Two qubits with antisymmetric exchange, and two modes with longitudinal and transverse coupling

With Pauli matrices X, Y, Z and untruncated oscillators a and b, in units of a's quantum,
H = 0.25(Z₁ + Z₂) + 0.5(X₁Z₂ − Z₁X₂) + a†a + 2b†b + 0.4Z₁(a + a†) + 0.4X₂(b + b†).
Bound the ground energy E from below, by sums of squares and by constraints on the ground state's moments.

Bounds are rounded outwards (lower ones down, upper ones up). Gaps and percentages come from the printed numbers, unless stated otherwise.

H is real. A Ritz state with up to 6 quanta gives E ≤ −1.27275102, which is S ≈ 0.155 below the uncoupled level at −1.118. Dropping the squares A†A with A = 0.4Z₁ + a and 2A†A with A = 0.2X₂ + b leaves −0.24 + 0.25(Z₁ + Z₂) + 0.5(X₁Z₂ − Z₁X₂), so E ≥ −1.3581, a gap of 0.55 S.

Any other squares A†A may be dropped too, if what remains acts on the qubits alone. Letting A combine a, a†, b, b† and qubit operators of the same symmetry gives −1.2783, closing 93% of that gap. Further terms in A, the best pair first, with the runners-up in brackets:
X₁Z₂a and X₁Z₂a†: −1.2748, 98% closed (in their place, the pair with Y₁Y₂a would reach about −1.2749 and that with X₁a −1.2765).
iY₁Z₂a and iY₁Z₂a†: −1.2738, 99% closed (in their place, the pair with iX₁Y₂a would reach about −1.2740 and that with Z₁a −1.2742).
X₁Z₂b and X₁Z₂b†: −1.27316, 99.5% closed (in their place, the pair with Y₁Y₂b would reach about −1.27316 and that with Z₂b −1.27354).

Pruned and rounded, such a certificate is H = R + Σ Qᵢⱼvᵢ†vⱼ, with Q positive semidefinite and given by its lower triangle:
v = (X₂, iY₂, Z₂, Y₁Y₂, iY₁Z₂, Z₁Z₂, a, b, b†, X₁Z₂a, X₁Z₂a†),
Q = [0.243; −0.073, 0.031; −0.055, 0.025, 0.022; −0.076, 0.034, 0.029, 0.041; 0.224, −0.071, −0.058, −0.08, 0.329; −0.042, 0.017, 0.014, 0.02, −0.052, 0.012; 0, 0, 0, 0, 0, 0, 0.001; 0.355, −0.018, 0.015, 0.021, 0.05, 0.011, 0, 1.987; 0.045, −0.018, −0.015, −0.021, 0.05, −0.011, 0, 0, 0.013; −0.063, −0.026, −0.022, −0.03, −0.33, 0.015, 0, 0.016, −0.001, 0.975; −0.063, 0.026, 0.022, 0.03, −0.07, 0.015, 0, 0.001, −0.016, 0, 0.024].
Expanding reproduces H's terms with oscillators, for example:
Z₁a: 0.33 + 0.07 = 0.4
X₂b: 0.355 + 0.045 = 0.4
a†a: 0.001 + 0.975 + 0.024 = 1
b†b: 1.987 + 0.013 = 2
X₁a: −0.022 + 0.022 = 0
iY₁a: 0.015 − 0.015 = 0
iY₂b: 0.018 − 0.018 = 0
Z₂b: 0.015 − 0.015 = 0
X₁X₂a: −0.026 + 0.026 = 0
iX₁Y₂a: 0.063 − 0.063 = 0
What remains is R = −0.715 + 0.104(X₁ + Z₂) + 0.222Z₁ − 0.21X₂ + 0.04X₁X₂ + 0.5X₁Z₂ − 0.448Y₁Y₂ − 0.534Z₁X₂, whose lowest eigenvalue gives E ≥ −1.303. This short version closes 65% of the first gap.

Allowing every A that is linear in the oscillators is the same as minimizing ⟨H⟩ over moments of degree 2 with all ⟨A†A⟩ ≥ 0, and gives −1.272849. An eigenstate also has ⟨[H, O]⟩ = 0, which that optimum violates. Of the most violated cases, these four gain most, with shares from unrounded bounds:
[H, Z₁X₂a²] = −0.8X₂a − 2Z₁X₂a² + 0.5iZ₁Y₂a² has the mean 0.0047. Imposed alone, it closes 4.8% of what is left.
[H, X₂a²] = −0.8Z₁X₂a − 2X₂a² + 0.5iY₂a² + iX₁Y₂a² has the mean −0.0045. Imposed alone, it closes 3.7% of what is left.
[H, Z₁Z₂a] = −0.4Z₂ − i(Y₁a − Y₂a) − Z₁Z₂a − 0.8i(Z₁Y₂ab + Z₁Y₂b†a) has the mean −0.0026. Imposed alone, it closes 2.5% of what is left.
[H, iY₂a] = −0.4iZ₁Y₂ + 0.5X₂a − iY₂a + X₁X₂a + Z₁Z₂a − 0.8(Z₂ab + Z₂b†a) has the mean 0.0024. Imposed alone, it closes 1.5% of what is left.
A ground state has ⟨O†[H, O]⟩ ≥ 0 as well, since O cannot lower its energy. The cases that limit the fourth moments are
O = a²: ⟨0.8Z₁a†²a + 2a†²a²⟩ ≤ 0.
O = ab: ⟨0.4(X₂a†b†a + Z₁a†b†b) + 3a†b†ab⟩ ≤ 0.
O = b²: ⟨0.8X₂b†²b + 4b†²b²⟩ ≤ 0.

In the table O runs over the products whose commutator fits the degree, and ⟨Oᵢ†[H, Oⱼ]⟩ is a positive matrix.
constraints | moments | lower bound | gap/S | time
degree 2: squares | 125 | −1.272849 | 6.3e-4 | 30 ms
and [H, O] | 125 | −1.272806 | 3.5e-4 | 40 ms
and O†[H, O] | 125 | −1.272805 | 3.5e-4 | 0.1 s
degree 4: squares alone | 571 | −1.272849 | 6.3e-4 | 0.8 s
and O†[H, O] for O = a², ab, b² | 571 | −1.27275139 | 2.4e-6 | 1 s
and [H, O] | 571 | −1.27275127 | 1.6e-6 | 1 s
and O†[H, O] | 571 | −1.27275106* | 2.6e-7 | 5 s
*Proved, but the solver was too inaccurate to tell whether these constraints give more.
Squares of degree 4 alone gain nothing, as their quartic terms cannot cancel. The solver's residuals are bounded with the ground state's ‖aᵏψ‖ ≤ 0.4ᵏ and ‖bᵏψ‖ ≤ 0.2ᵏ, which follow from taking those powers for O. Maximizing ⟨H⟩ under the last row's constraints gives E ≤ −1.2727509 with no trial state.

With ⟨H⟩ held below the Ritz bound, the sixth row encloses these moments of the equal mixture of ground states:
moment | first row's optimum (uncertified) | proved
⟨Z₁⟩ | −0.560 | [−0.5608, −0.5607]
⟨Z₂⟩ | −0.422 | [−0.4219, −0.4218]
⟨X₁Z₂⟩ | −0.746 | [−0.7462, −0.7461]
⟨Z₁X₂⟩ | 0.902 | [0.9020, 0.9021]
⟨Z₁a⟩ | −0.264 | [−0.2638, −0.2637]
⟨X₂b⟩ | −0.145 | [−0.1452, −0.1451]
⟨a²⟩ | 0.106 | [0.1054, 0.1055]
⟨a†a⟩ | 0.080 | [0.0791, 0.0792]
⟨b†b⟩ | 0.022 | [0.0224, 0.0225]